Quantum Max Cut on a graph with 9 vertices and 18 edges

On 9 qubits, hᵢⱼ = (1 − SWAPᵢⱼ)/2 projects on a singlet. Bound the top eigenvalue λ of Σ hᵢⱼ over the 18 edges 1–2, 1–4, 1–9, 2–3, 2–6, 3–4, 3–7, 4–5, 5–6, 5–7, 5–8, 5–9, 6–7, 6–8, 6–9, 7–8, 7–9, 8–9.

Bounds are rounded outwards (lower ones down, upper ones up). Percentages come from the printed bounds, and the share of λ that the matching achieves is rounded down.

Any state's score bounds λ from below. A maximum cut, {1,3,5,6,8} | {2,4,7,9}, misses 5–6, 5–8, 6–8, 7–9, and scores 14/2 as a product state. Singlets on the matching 1–9, 2–6, 3–7, 5–8 leave 1/4 on the other edges, and score 4 + 14/4 = 7.5.

From above, a star of d edges has Σh ≤ (d+1)/2, so the positive parts of 2⟨h⟩ − 1 form a fractional matching. Its dual, yᵢ + yⱼ ≥ 1 with y = 1/2 on every vertex, gives λ ≤ (18 + 4.5)/2 = 11.25.

Squares of Hermitian operators are nonnegative, and expand by h² = h and {hᵢⱼ, hᵢₖ} = (hᵢⱼ + hᵢₖ − hⱼₖ)/2. Images are under the 8 symmetries generated by (1 3)(7 9), (2 4)(5 6) and (1 2)(3 4)(5 7)(6 9).
  (7 − 3(h₁₂ + h₁₄) − 4h₁₉)² = 49 − 22.5(h₁₂ + h₁₄) − 28h₁₉ − 4.5h₂₄ − 6(h₂₉ + h₄₉), weight 9, 4 images
  (2 − (h₅₈ + h₆₈ + h₇₈ + h₈₉))² = 4 − 1.5(h₅₈ + h₆₈ + h₇₈ + h₈₉) − 0.5(h₅₆ + h₅₇ + h₅₉ + h₆₇ + h₆₉ + h₇₉), weight 48
  (8 − 3(h₁₉ + h₅₉ + h₆₉ + h₇₉) − 4h₈₉)² = 64 − 19.5(h₁₉ + h₅₉ + h₆₉ + h₇₉) − 24h₈₉ − 4.5(h₁₅ + h₁₆ + h₁₇ + h₅₆ + h₅₇ + h₆₇) − 6(h₁₈ + h₅₈ + h₆₈ + h₇₈), weight 8, 4 images
The weighted sum is ≥ 0, with constant 4×9×49 + 48×4 + 4×8×64 = 4004. Dropping non-edges, each coefficient of −h should reach 408:
  1–2, 1–4, 2–3, 3–4: 2×9×22.5 = 405, short by 3 each
  1–9, 2–6, 3–7, 4–5: 9×28 + 8×19.5 = 408
  5–6, 7–9: 48×0.5 + 2×8×4.5 + 2×8×19.5 = 408
  5–7, 5–9, 6–7, 6–9: 48×0.5 + 2×8×4.5 + 2×8×19.5 = 408
  5–8, 6–8, 7–8, 8–9: 48×1.5 + 3×8×6 + 8×24 = 408
Since h ≤ 1, λ ≤ (4004 + 12)/408 < 9.8432.

Diagonalization certifies 9.02036 ≤ λ ≤ 9.02037. Measured from the lower end, the stars are 25% off and these squares 9.1%. At level k of a hierarchy, a semidefinite program finds the best sum of squares of degree-k polynomials in Paulis or swaps:
  Pauli level 1 (9 moments): λ ≤ 12.3119, 36% off
  swap level 1 (73 moments): λ ≤ 9.2652, 2.7% off
  Pauli level 2 (73 moments): λ ≤ 9.1574, 1.5% off
  swap level 1 plus products of two edges (252 moments, 0.3 s): λ ≤ 9.02037, <0.001% off

Uncertified ⟨h⟩ at swap level 1 (in brackets, the top eigenstate), for one edge of each symmetry class: 0.61 (0.58) on 1–2, 0.70 (0.74) on 1–9, 0.15 (0.09) on 5–6, 0.51 (0.58) on 5–7, 0.42 (0.31) on 5–8. The relaxation puts 12.318 on the 36 pairs within {1…9}, where a total spin ≥ 1/2 allows (9 − 1)(9 + 3)/8 = 12. That constraint alone gives 9.1245, closing 57% of the gap. Summed before rounding, the relaxation puts 4.007 on 5–6, 5–7, 5–8, 5–9, 6–7, 6–8, 6–9, 7–8, 7–9, 8–9, whose top eigenvalue is ≈ 4.000. That constraint alone gains almost nothing.

Total spin 9/2 scores 0. For each lower total spin S, the top eigenvalue, and its bound from swap level 1 with ⟨hS²⟩ = S(S+1)⟨h⟩ imposed:
  S = 7/2, irrep [8,1], dimension 9 − 1 = 8: x/2 ≈ 3.309, where x² − 11x + 29 = 0; bound 3.383
  S = 5/2, irrep [7,2], dimension 36 − 9 = 27: 6.024; bound 6.146
  S = 3/2, irrep [6,3], dimension 84 − 36 = 48: 7.893; bound 8.040
  S = 1/2, irrep [5,4], dimension 126 − 84 = 42: 9.020; bound 9.125
Only S = 1/2 has a bound reaching λ.

By the printed squares alone, the matching achieves 7.5/9.8432 ≥ 76.1% of λ.